Bounding H² instead of H: a multi-spin Ising model in a transverse field on a star with three arms

Each site has a spin ½ with Pauli matrices X, Y, Z, and a string is a product of these. Enclose the lowest eigenvalue E₀ of
  (a) H = Z₁Z₃Z₄ + Z₁Z₂Z₃ + Z₁Z₂Z₄ − X₁ − 4X₂ − 4X₃ − 4X₄
  (b) H = Z₁Z₃Z₄ + Z₁Z₂Z₃ + Z₁Z₂Z₄ − X₁ − 2X₂ − 2X₃ − 2X₄

Bounds are rounded outwards (lower ones down, upper ones up). Percentages come from the rounded numbers as printed.

(a) A sum Σ aP of mutually anticommuting strings squares to Σ a², so it is at least −√(Σ a²). Splitting the terms into such groups,
  −4X₂ + Z₁Z₂Z₃ ≥ −√(16 + 1) = −√17
  −4X₃ + Z₁Z₃Z₄ ≥ −√(16 + 1) = −√17
  −4X₄ + Z₁Z₂Z₄ ≥ −√(16 + 1) = −√17
  −X₁ ≥ −1
and E₀ ≥ −1 − 3√17 ≥ −13.3694.

In H², only commuting pairs leave cross terms:
  2(Z₁Z₃Z₄)(Z₁Z₂Z₃) = 2Z₂Z₄
  2(Z₁Z₃Z₄)(Z₁Z₂Z₄) = 2Z₂Z₃
  2(Z₁Z₃Z₄)(−4X₂) = −8Z₁X₂Z₃Z₄
  2(Z₁Z₂Z₃)(Z₁Z₂Z₄) = 2Z₃Z₄
  2(Z₁Z₂Z₃)(−4X₄) = −8Z₁Z₂Z₃X₄
  2(Z₁Z₂Z₄)(−4X₃) = −8Z₁Z₂X₃Z₄
  2(−X₁)(−4X₂) = 8X₁X₂
  2(−X₁)(−4X₃) = 8X₁X₃
  2(−X₁)(−4X₄) = 8X₁X₄
  2(−4X₂)(−4X₃) = 32X₂X₃
  2(−4X₂)(−4X₄) = 32X₂X₄
  2(−4X₃)(−4X₄) = 32X₃X₄
So H² = 52 + 2Z₂Z₄ + 2Z₂Z₃ − 8Z₁X₂Z₃Z₄ + 2Z₃Z₄ − 8Z₁Z₂Z₃X₄ − 8Z₁Z₂X₃Z₄ + 8X₁X₂ + 8X₁X₃ + 8X₁X₄ + 32X₂X₃ + 32X₂X₄ + 32X₃X₄.

Grouping again,
  32X₂X₃ + 2Z₂Z₄ − 8Z₁X₂Z₃Z₄ ≤ √(1024 + 4 + 64) = 2√273
  2Z₂Z₃ + 32X₃X₄ − 8Z₁Z₂X₃Z₄ ≤ √(4 + 1024 + 64) = 2√273
  32X₂X₄ − 8Z₁Z₂Z₃X₄ + 2Z₃Z₄ ≤ √(1024 + 64 + 4) = 2√273
  8X₁X₂ + 8X₁X₃ + 8X₁X₄ ≤ 24 (term by term)
Thus H² ≤ 76 + 6√273 and E₀ ≥ −13.234.

For an upper bound, take these blocks side by side (unnormalized, with Z = 1 on ↑):
  6|↑↑↑⟩ + 7|↑↑↓⟩ + 7|↑↓↑⟩ + 6|↑↓↓⟩ + 7|↓↑↑⟩ + 6|↓↑↓⟩ + 6|↓↓↑⟩ + 7|↓↓↓⟩ on sites 1, 2 and 4, with ⟨X₁⟩ = ⟨X₂⟩ = ⟨X₄⟩ = 84/85, ⟨Z₁Z₂⟩ = ⟨Z₁Z₄⟩ = 0, ⟨Z₁Z₂Z₄⟩ = −13/85
  |↑⟩ + |↓⟩ on site 3, with ⟨X₃⟩ = 1, ⟨Z₃⟩ = 0
A term's mean is the product of its parts' means in the blocks. This gives ⟨H⟩ = −13/85 − 84/85 − 4·(84/85) − 4 − 4·(84/85) = −1109/85 ≤ −13.0470.

Hence −13.234 ≤ E₀ ≤ −13.0470, a gap of 1.4% of the trial energy's depth below the spectrum's mean (at 0). Numerically (uncertified) E₀ ≈ −13.1676, so the upper bound has 64% of the slack.

(b) Grouping the terms,
  −2X₂ + Z₁Z₂Z₃ ≥ −√(4 + 1) = −√5
  −2X₃ + Z₁Z₃Z₄ ≥ −√(4 + 1) = −√5
  −2X₄ + Z₁Z₂Z₄ ≥ −√(4 + 1) = −√5
  −X₁ ≥ −1
and E₀ ≥ −1 − 3√5 ≥ −7.7083.

The cross terms are
  2(Z₁Z₃Z₄)(Z₁Z₂Z₃) = 2Z₂Z₄
  2(Z₁Z₃Z₄)(Z₁Z₂Z₄) = 2Z₂Z₃
  2(Z₁Z₃Z₄)(−2X₂) = −4Z₁X₂Z₃Z₄
  2(Z₁Z₂Z₃)(Z₁Z₂Z₄) = 2Z₃Z₄
  2(Z₁Z₂Z₃)(−2X₄) = −4Z₁Z₂Z₃X₄
  2(Z₁Z₂Z₄)(−2X₃) = −4Z₁Z₂X₃Z₄
  2(−X₁)(−2X₂) = 4X₁X₂
  2(−X₁)(−2X₃) = 4X₁X₃
  2(−X₁)(−2X₄) = 4X₁X₄
  2(−2X₂)(−2X₃) = 8X₂X₃
  2(−2X₂)(−2X₄) = 8X₂X₄
  2(−2X₃)(−2X₄) = 8X₃X₄
So H² = 16 + 2Z₂Z₄ + 2Z₂Z₃ − 4Z₁X₂Z₃Z₄ + 2Z₃Z₄ − 4Z₁Z₂Z₃X₄ − 4Z₁Z₂X₃Z₄ + 4X₁X₂ + 4X₁X₃ + 4X₁X₄ + 8X₂X₃ + 8X₂X₄ + 8X₃X₄.

Grouping again,
  8X₂X₃ + 2Z₂Z₄ − 4Z₁X₂Z₃Z₄ ≤ √(64 + 4 + 16) = 2√21
  2Z₂Z₃ + 8X₃X₄ − 4Z₁Z₂X₃Z₄ ≤ √(4 + 64 + 16) = 2√21
  8X₂X₄ − 4Z₁Z₂Z₃X₄ + 2Z₃Z₄ ≤ √(64 + 16 + 4) = 2√21
  4X₁X₂ + 4X₁X₃ + 4X₁X₄ ≤ 12 (term by term)
Thus H² ≤ 28 + 6√21 and E₀ ≥ −7.4496.

For an upper bound, start from the state with X₁ = X₂ = X₃ = X₄ = 1. With c = cos θ and s = sin θ, U = exp(iθG/2) has U†PU = cP + i·sPG if P anticommutes with G. Apply U in turn for
  G = Z₁Y₂Z₄, c₁ = 40/41, s₁ = −9/41
  G = Z₁Y₃Z₄, c₂ = 40/41, s₂ = −9/41
  G = Z₁Y₂Z₃, c₃ = 40/41, s₃ = −9/41
Only products of the fixed strings have nonzero means in the starting state, so ⟨Z₁Z₃Z₄⟩ = s₂ = −9/41, ⟨Z₁Z₂Z₃⟩ = c₁s₃ = −360/1681, ⟨Z₁Z₂Z₄⟩ = s₁c₃ = −360/1681, ⟨X₁⟩ = c₁c₂c₃ = 64000/68921, ⟨X₂⟩ = c₁c₃ = 1600/1681, ⟨X₃⟩ = c₂c₃ = 1600/1681, ⟨X₄⟩ = c₁c₂ = 1600/1681. This gives ⟨H⟩ = −9/41 − 360/1681 − 360/1681 − 64000/68921 − 2·(1600/1681) − 2·(1600/1681) − 2·(1600/1681) ≤ −7.2873.

Hence −7.4496 ≤ E₀ ≤ −7.2873, a gap of 2.2% of the trial energy's depth below the spectrum's mean (at 0). Numerically E₀ ≈ −7.3081, so the lower bound has 87% of the slack.